Second-order bounds on the quadrupole moment Θ_zz of difluorine

Difluorine, F₂, has a bond of 1.40 Å along z. Ĥ is the Coulomb Hamiltonian of 12 electrons (6 more are frozen) in 9 orbitals: 2σu² 1πu⁴ 3σg² 1πg⁴ of Hartree–Fock (RHF) in cc-pVTZ, and the span of their 3 most occupied MP2 natural virtuals. Its rounded integrals define a finite-basis problem, not the continuum one. Energies are in Eh, with totals counted from E(RHF) = −198.754 Eh. The Fock levels are 2σu −1.494, 1πu −0.812, 3σg −0.754, 1πg −0.662, 3σu 0.217 and 2πu 1.383. Percentages are uncertified weights of vectors in excitations i → a of the RHF determinant (only the largest are listed).

ψ is the lowest of 362 ¹Ag states (in D₂h), and A is the quadrupole moment Θ_zz, ½Σq(3z² − r²) over all charges q, about the centre of nuclear charge (in ea₀²). Operators are projected on these states. Enclose ⟨A⟩ in ψ with a width quadratic in the error of the trial states φ: the normalized Møller–Plesset wavefunctions through a given order. A sharp floor under the second level may be used. Bounds are rounded outwards. Widths are taken from the printed bounds; other table entries, intermediate steps and diagnostics use unrounded values.

As exceptions, shares of the width and ratios quoted in the text come from the printed numbers. The bound s on the sine of φ's angle to ψ is rounded up.

The one-electron matrix of A has the rounded eigenvalues −3.45, −2.73, −1.77 (×2), −1.67 (×2), −0.75, 0.002 (×2), and the nuclei and frozen electrons add 22.13. Filling the unrounded ones from either end with 6 pairs gives A₋ = −4 ≤ A ≤ A₊ = 10.5. The second ¹Ag level (79% 1πg² → 3σu²), rounded down, is β = 0.402. A verified Cholesky factorization of Ĥ − β plus a rank-one term proves that only ψ lies below it (this step needs the whole matrix, and is not timed below). Let E and a be the means in φ, r = (Ĥ − E)φ, σ = ‖r‖ and f = (A − a)φ. By Temple and Eckart, the sine of φ's angle to ψ is at most s = σ/√(σ² + (β − E)²).

For x ⊥ φ, subtracting [Ĥ, |x⟩⟨φ| − |φ⟩⟨x|] from A leaves ⟨A⟩ unchanged since ψ is an eigenstate (the hypervirial theorem). In φ, the mean becomes a′ = a − 2⟨r, x⟩ and the spread ρ = ‖f − Kx‖, where K is Ĥ − E projected off φ. Splitting ψ along and across φ then puts ⟨A⟩ between a′ ∓ 2sρ + s²(A∓ − a′ ∓ 2σ‖x‖), and solving Kx ≈ f removes the term linear in s.

Order 4 has E = −0.1213 and σ = 0.01093, so s = 0.01093/√(0.01093² + 0.5233²) ≈ 0.0209. It has a = 0.78396, ‖f‖ = 2.377 and ⟨r, f⟩ = −0.00169. On f, K has mean 1.5305 and root mean square 1.5796, so the best multiple is x = (1.5305/1.5796²) f = 0.613 f, with ρ = 2.377×√(1 − (1.5305/1.5796)²) ≈ 0.588. With x minimizing ρ among m vectors f, Kf, …:
m | ms | ρ | ‖x‖ | a′ | 2sρ | lower | upper
0 | – | 2.38 | 0 | 0.78396 | 0.0993 | 0.68 | 0.89
1 | 2 | 0.588 | 1.46 | 0.78603 | 0.0246 | 0.759 | 0.815
2 | 7 | 0.266 | 1.62 | 0.78747 | 0.0111 | 0.774 | 0.803
4 | 13 | 0.0704 | 1.69 | 0.78790 | 0.00294 | 0.782 | 0.796
8 | 20 | 0.00855 | 1.70 | 0.78825 | 0.000357 | 0.7857 | 0.7929
16 | 29 | 0.000169 | 1.70 | 0.78822 | 7.05×10⁻⁶ | 0.7861 | 0.7925

At m = 8 the bounds are 0.78825 − 0.000357 − 0.000436×(4.79 + 0.037) and 0.78825 + 0.000357 + 0.000436×(9.71 + 0.037). The two terms in ρ are then 9.9% of the width, against 95% at m = 0. The last x is 70% 2σu → 3σu, 20% 1πu → 2πu and 5.0% 3σg² → 3σu², and its largest contributions to a′ − a are 0.0022 (3σg² → 3σu²), −0.0021 (1πu → 2πu) and 0.0012 (1πu 3σg² → 3σu² 2πu).

Diagonalization gives 0.78825, from which these errors are counted. Each row uses the first m within 15% of its best width (before clipping to A's range), and the last column divides its width by 0.272, the distance from RHF's 0.516 to the uncertified true 0.788 (A₋ or A₊ marks a bound no better than that):
φ | dimension | σ | s | error of a | of the last a′ | width at m = 0 | m used | lower | upper | relative width
RHF | 1 | 0.564 | 0.815 | −0.27 | −0.035 | 14 | 2 | A₋ | 10 | 51
order 1 | 34 | 0.197 | 0.359 | −0.20 | −0.0054 | 5.4 | 4 | −0.1 | 2.3 | 8.8
order 2 | 249 | 0.0707 | 0.135 | −0.047 | −0.0014 | 1.6 | 8 | 0.69 | 0.97 | 1.0
order 3 | 362 | 0.0281 | 0.0536 | −0.019 | −0.00022 | 0.56 | 8 | 0.772 | 0.818 | 0.17
order 4 | 362 | 0.0109 | 0.0209 | −0.0043 | −2.8×10⁻⁵ | 0.21 | 8 | 0.7857 | 0.7929 | 0.026
order 6 | 362 | 0.00180 | 0.00344 | −0.00048 | 1.6×10⁻⁶ | 0.034 | 16 | 0.78819 | 0.78837 | 0.00066

From order 1 to order 6, s falls 100-fold, the plain width 160-fold and the corrected one 13000-fold. The RHF value, 0.516092, is first excluded by order 2, and order 6 proves that correlation in this space raises ⟨A⟩ by 0.27209 to 0.27228 ea₀². ⟨A⟩ is positive, as order 2 is the first to prove. Of the uncertified shift, 0.272, changes of occupation (chiefly 1πu −0.006, 3σg −0.086, 1πg −0.021, 3σu +0.092 and 2πu +0.024) supply 0.092. The other 0.180 is off-diagonal, A_pq times the density matrix, with its largest terms from 2σu–3σu (2×1.34×0.0417 ≈ 0.11) and 1πu–2πu (4×0.813×0.0210 ≈ 0.068).

Changing F–F from 1.40 Å, with new orbitals, order 6 gives:
F–F | RHF | range | s | m | ρ | a′ | lower | upper
1.20 Å | 0.04 | [−3.9, 9.5] | 0.00077 | 16 | 7.6×10⁻⁶ | 0.2158725 | 0.2158700 | 0.2158780
1.60 Å | 0.89 | [−4.2, 11] | 0.011 | 16 | 0.00072 | 1.2182 | 1.2175 | 1.2194
1.90 Å | 1.26 | [−4.5, 11.4] | 0.047 | 8 | 0.016 | 1.554 | 1.539 | 1.576
2.20 Å | 1.45 | [−4.9, 11.6] | 0.30 | 4 | 0.053 | 1.6 | 0.9 | 2.6

So ⟨A⟩ rises at each step up to 1.90 Å.